When does the finite-range well (1 − r)/r^(3/2) first bind in the s wave? Pointwise and averaged bounds

Take H = −∇² − g v(r) (ħ = 1, mass ½) in the continuum in three dimensions, with v(r) = (1 − r)/r^(3/2) for r < 1 and v = 0 beyond. Bound states with ℓ = 0 appear at g = g₁, g₂, …. Write the radial function at zero energy as f, and bound g₁ by iterating from f₀ = 1. Compare the start 1 − r⁴/5, and the case of ℓ = 1.

Bounds are rounded outwards (lower ones down, upper ones up), and Temple's parameter ρ is rounded down. Errors and gaps come from the printed numbers.

Let h = Gf be the bounded solution of −h″ − 2h′/r = v f on r ≤ 1 with h′(1) = −h(1), which joins on to the radial function 1/r outside. G has a positive kernel and eigenvalues 1/gⱼ, so g₁ lies between the extremes of f/Gf for any positive f (Collatz–Wielandt). Put fₙ₊₁ = Gfₙ.

v f₀ = 1/r^(3/2) − 1/√r
f₁ = 4/3 − 4√r/3 + 4r^(3/2)/15
f₀/f₁ has its minimum 1/(4/3) = 3/4 = 0.75 at r = 0, and has its maximum 1/(4/15) = 15/4 = 3.75 at r = 1.
v f₁ = 4/(3r^(3/2)) − 4/(3r) − 4/(3√r) + 8/5 − 4r/15
f₂ = 52/45 − 16√r/9 + 2r/3 + 16r^(3/2)/45 − 4r²/15 + r³/45
f₁/f₂ has its minimum (4/3)/(52/45) = 15/13 ≈ 1.1538 at r = 0, and has its maximum (4/15)/(7/45) = 12/7 ≈ 1.7143 at r = 1.
v f₂ = 52/(45r^(3/2)) − 16/(9r) − 22/(45√r) + 32/15 − 14√r/15 − 16r/45 + 13r^(3/2)/45 − r^(5/2)/45
f₃ = 12188/14175 − 208√r/135 + 8r/9 + 88r^(3/2)/675 − 16r²/45 + 8r^(5/2)/75 + 4r³/135 − 52r^(7/2)/2835 + 4r^(9/2)/4455
f₂/f₃ has its minimum (52/45)/(12188/14175) = 4095/3047 ≈ 1.3439 at r = 0, and has its maximum (7/45)/(2264/22275) = 3465/2264 ≈ 1.5305 at r = 1. Then f₄ is found in the same way, but not written out.

G is symmetric, so aᵢ₊ⱼ = ∫₀¹ r² v fᵢ fⱼ dr depends only on i + j, and each aₖ/aₖ₊₁ is a Rayleigh quotient above g₁.
a₀ = 2/3 − 2/5 = 4/15 ≈ 0.2666667
a₁ = 8/9 − 2/3 − 8/15 + 8/15 − 1/15 = 7/45 ≈ 0.1555556, a₀/a₁ = 12/7 ≈ 1.714286
a₂ = 104/135 − 8/9 − 44/225 + 32/45 − 4/15 − 4/45 + 26/405 − 2/495 = 2264/22275 ≈ 0.1016386, a₁/a₂ = 3465/2264 ≈ 1.530477
a₃ = 159776/2338875 ≈ 0.06831318, a₂/a₃ = 29715/19972 ≈ 1.487833
a₄ ≈ 0.04629360, a₃/a₄ = 26482872/17946571 ≈ 1.475651

Temple's inequality needs a number ρ ≤ g₂. Here Tr G = ∫₀¹ r v dr = 4/3 ≈ 1.3333, so g₁ ≤ a₁/a₂ ≤ 1.531 gives g₂ ≥ 1/(4/3 − 1/1.531) ≥ 1.47, which is no use, being below g₁. Likewise Tr G² = 8/15 ≈ 0.53333 gives g₂ ≥ 3.06. With ρ = 3.06, g₁ ≥ (ρaₖ₊₁ − aₖ)/(ρaₖ₊₂ − aₖ₊₁) if the numerator is positive, and k = 0 gives about 0.209333/0.155459. The row for fₙ gives the extremes of fₙ₋₁/fₙ, and then Temple's lower and Rayleigh's upper bound from the unrounded moments up to a₂ₙ, each pair with its relative gap.

iterate | least ratio | greatest | gap/g₁ | Temple | Rayleigh | gap/g₁
f₁ | 0.75 | 3.75 | 204% | 1.34 | 1.531 | 13%
f₂ | 1.15 | 1.72 | 39% | 1.4643 | 1.4757 | 0.78%
f₃ | 1.34 | 1.531 | 13% | 1.46958 | 1.47070 | 0.076%
f₄ | 1.423 | 1.488 | 4.4% | 1.470062 | 1.470180 | 0.0080%

A validated node count gives 1.4701177 < g₁ < 1.4701178, and g₂ ≈ 4.478. Measured from the middle of that interval, the last step divided the least ratio's error by 2.8 and Rayleigh's by 9.4. Knowing g₂ ≥ 4.47 would raise Temple's bound at f₂ to 1.46964, and cut its error from 0.40% to 0.032%.

Starting instead from f₀ = 1 − r⁴/5:
v f₀ = 1/r^(3/2) − 1/√r − r^(5/2)/5 + r^(7/2)/5
f₁ = 656/495 − 4√r/3 + 4r^(3/2)/15 + 4r^(9/2)/495 − 4r^(11/2)/715
f₀/f₁ has its minimum 1/(656/495) = 495/656 ≈ 0.75457 at r = 0, and has its maximum (4/5)/(112/429) = 429/140 ≈ 3.0643 at r = 1.
v f₁ = 656/(495r^(3/2)) − 4/(3r) − 656/(495√r) + 8/5 − 4r/15 + 4r³/495 − 8r⁴/585 + 4r⁵/715
f₂ = 257864/225225 − 2624√r/1485 + 2r/3 + 2624r^(3/2)/7425 − 4r²/15 + r³/45 − 2r⁵/7425 + 4r⁶/12285 − r⁷/10010
f₁/f₂ has its minimum (656/495)/(257864/225225) = 37310/32233 ≈ 1.1575 at r = 0, and has its maximum (112/429)/(23047/150150) = 39200/23047 ≈ 1.7009 at r = 1.
a₀ = 2/3 − 2/5 − 4/55 + 4/65 + 2/475 − 2/525 = 121664/475475 ≈ 0.2558789
a₁ = 1876313/12387375 ≈ 0.1514698, a₀/a₁ = 60223680/35649947 ≈ 1.689306
a₂ ≈ 0.09920990, a₁/a₂ ≈ 1.526761
So a₁/a₂ gives g₁ ≤ 1.527, an error of 3.9% instead of 4.1%, and f₁/f₂ lies between 1.15 and 1.71, a gap of 38% instead of 39%.

For ℓ = 1, the radial function is r f, −h″ − 4h′/r = v f with h′(1) = −3h(1), and aᵢ₊ⱼ = ∫₀¹ r⁴ v fᵢ fⱼ dr. From f₀ = 1:
v f₀ = 1/r^(3/2) − 1/√r
f₁ = 4/9 − 4√r/7 + 4r^(3/2)/27
f₀/f₁ has its minimum 1/(4/9) = 9/4 = 2.25 at r = 0, and has its maximum 1/(4/189) = 189/4 = 47.25 at r = 1.
v f₁ = 4/(9r^(3/2)) − 4/(7r) − 4/(9√r) + 136/189 − 4r/27
f₂ = 188/1701 − 16√r/63 + r/7 + 16r^(3/2)/243 − 68r²/945 + 2r³/243
f₁/f₂ has its minimum (4/9)/(188/1701) = 189/47 ≈ 4.0213 at r = 0, and has its maximum (4/189)/(13/8505) = 180/13 ≈ 13.846 at r = 1.
a₀ = 2/7 − 2/9 = 4/63 ≈ 0.06349206
a₁ = 8/63 − 1/7 − 8/81 + 136/945 − 2/81 = 13/2835 ≈ 0.004585538, a₀/a₁ = 180/13 ≈ 13.84615
a₂ = 376/11907 − 4/63 + 110/15309 + 544/8505 − 58/1485 − 8/729 + 1364/110565 − 4/3645 = 33848/76621545 ≈ 0.0004417556, a₁/a₂ = 351351/33848 ≈ 10.38026
a₃ = 137780/2896294401 ≈ 0.00004757113, a₂/a₃ = 1599318/172225 ≈ 9.286213
a₄ ≈ 5.3905889×10⁻⁶, a₃/a₄ ≈ 8.824849
Tr G³ = 5828/2679075 ≈ 0.0021754 and g₁ ≤ a₁/a₂ ≤ 10.381 allow ρ = 9.2. That is too low for Temple's inequality at f₂, so the least value of f₁/f₂ and the quotient a₃/a₄ leave 4.02 ≤ g₁ ≤ 8.83.